Certifying the spin gap of 1,3,5-trivinylbenzene in the Pariser–Parr–Pople model

The molecule is C₁₂H₁₂, with the SMILES C=Cc1cc(C=C)cc(C=C)c1. Its 12 carbons, numbered in that order, have one π orbital each, and the 12 bonds are 1–2–…–7, 8–9–10–11, 3–12, 5–8 and 9–12. The Hamiltonian is H = −t Σ hᵢⱼ + U Σ nᵢ↑nᵢ↓ + Σ Vᵢⱼ(nᵢ − 1)(nⱼ − 1), where hᵢⱼ = Σσ (c†ᵢσ cⱼσ + h.c.) hops along a bond. Here t = 2.4 eV and U = 11.26 eV. The geometry is idealized as flat, with bonds of 1.4 Å, regular rings, radial bonds from the rings and 120° angles in the chains; 1–2–3–4, 8–5–6–7 and 12–9–10–11 are trans. The last sum has each pair of atoms once. At r Å apart, Vᵢⱼ is Ohno's form U/√(1 + (Ur/14.4)²) rounded to 0.01 eV, which at the shortest distances gives 7.59 eV at 1.40 Å, 5.25 eV at 2.425 Å and 4.68 eV at 2.80 Å.

For 12 π electrons in this finite lattice model, E(S) is the lowest energy with total spin S. Which spin lies lowest, and by how much?

Bounds are rounded outwards (lower ones down, upper ones up). Gaps and percentages come from the rounded numbers.

The Hückel levels are ±5.4918, ±3.8833 (twice), ±2.0977 and ±1.4833 (twice) eV, so 12 free electrons close a shell below a gap of 2.9666 eV. Atoms 1, 3, 5, 7, 9 and 11 form one sublattice, against six in the other, so Ovchinnikov's rule suggests S = 0. The table has the first four of the seven possible spins.

S | multiplets | free electrons | E(S) ≤ (Lanczos vector)
0 | 226,512 | −36.65 | −26.343
1 | 382,239 | −33.68 | −24.019
2 | 196,625 | −30.71 | −21.489
3 | 44,044 | −26.52 | −18.727

The trial states suggest Δ = E(1) − E(0) ≈ 2.324 eV, but a positive lower bound on Δ needs a lower bound on E(1) above −26.343 eV. We minimize ⟨H⟩ over moments for which ⟨A†B⟩ is a positive semidefinite matrix, and verify the dual solution in interval arithmetic. The sector enters as ⟨A†Z⟩ = 0 for Z = Σnᵢ − 12 and the total Sᶻ − S and S⁺, which annihilate a multiplet's top state. Moments are averaged over particle–hole conjugation and the three permutations of the atoms that preserve H. Rung 0 draws A and B from 1, cᵢσ, nᵢ, nᵢ↑nᵢ↓, cᵢ↑cᵢ↓ and the spins Sᵢ, and each later rung adds a family, all together with adjoints, spin-rotated images and i ↔ j.

rung | added | moments | seconds | E(0) ≥ | E(1) ≥ | Δ ≥ | Δ ≤
0 | – | 104 and 184 | 0.2 | −36.646 | −33.679 | −7.336 | 12.627
1 | nᵢ↓cᵢ↑ on the 12 atoms | 136 and 250 | 0.3 | −30.826 | −29.204 | −2.861 | 6.807
2 | c†c and cc on all 66 pairs (the D, Q and G conditions) | 1066 and 2835 | 69 | −26.633 | −24.462 | 1.881 | 2.614
3 | Sᶻᵢcⱼ↑ + S⁻ᵢcⱼ↓ on the 12 bonds | 1150 and 2998 | 69 | −26.628 | −24.456 | 1.887 | 2.609
4 | nᵢcⱼ↑ on the 12 bonds | 1302 and 3307 | 83 | −26.608 | −24.422 | 1.921 | 2.589
5 | c†ⱼ↓cᵢ↑cᵢ↓ on the 12 bonds | 1522 and 3752 | 95 | −26.588 | −24.407 | 1.936 | 2.569

Rung 2 is the first to prove Δ > 0, and the last bracket is 27% as wide as the expected gap. For the other spins, rung 2 without the condition on S⁺ gives E(S) ≥ −21.926 eV for all S ≥ 2. So the ground state is a singlet, as the sublattice count suggested, and these bounds put every other spin at least 1.936 eV higher. The differences of each rung's two lower bounds, 1.622, 2.171, 2.172, 2.186 and 2.181 eV from rung 1 on, are only estimates. At rung 1, a rotation-invariant mixture with only ⟨S²⟩ ≥ 2 has 136 moments and gives E(1) ≥ −30.826 eV, a loss of 1.622 eV. Keeping Sᶻ = 1 but dropping the condition on S⁺ gives −29.204 eV, with no loss at these digits.

Some uncertified moments at rung 5, beside the symmetry-averaged trial states', are:

moment | S = 0, optimum | S = 0, trial | S = 1, optimum | S = 1, trial
⟨Sᶻ₁⟩ | 0.000 | 0.000 | 0.137 | 0.137
⟨Sᶻ₂⟩ | 0.000 | 0.000 | 0.044 | 0.041
⟨Sᶻ₃⟩ | 0.000 | 0.000 | 0.025 | 0.026
⟨Sᶻ₄⟩ | 0.000 | 0.000 | 0.127 | 0.129
⟨h₁₂⟩ | 1.734 | 1.755 | 1.393 | 1.413
⟨h₂₃⟩ | 0.695 | 0.667 | 0.919 | 0.906
⟨h₃₄⟩ | 1.183 | 1.196 | 1.030 | 1.032
⟨h₃,₁₂⟩ | 1.208 | 1.224 | 1.042 | 1.049
electrons per orbital at −2.0977 | 1.921 | 1.928 | 1.792 | 1.779
electrons per orbital at −1.4833 | 1.889 | 1.902 | 1.516 | 1.536
electrons per orbital at 1.4833 | 0.111 | 0.098 | 0.484 | 0.464
electrons per orbital at 2.0977 | 0.079 | 0.072 | 0.208 | 0.221

For the plain Hubbard model on the same graph, in units of t, the first rungs give these lower bounds on Δ.

model | E(0) ≤ | E(1) ≤ | difference | rung 1 | rung 2
Hubbard, U = 1t | −12.515 | −11.482 | 1.033 | 0.633 | 0.976
Hubbard, U = 2t | −10.244 | −9.411 | 0.833 | 0.101 | 0.643
Hubbard, U = 4t | −7.012 | −6.503 | 0.509 | −0.583 | 0.053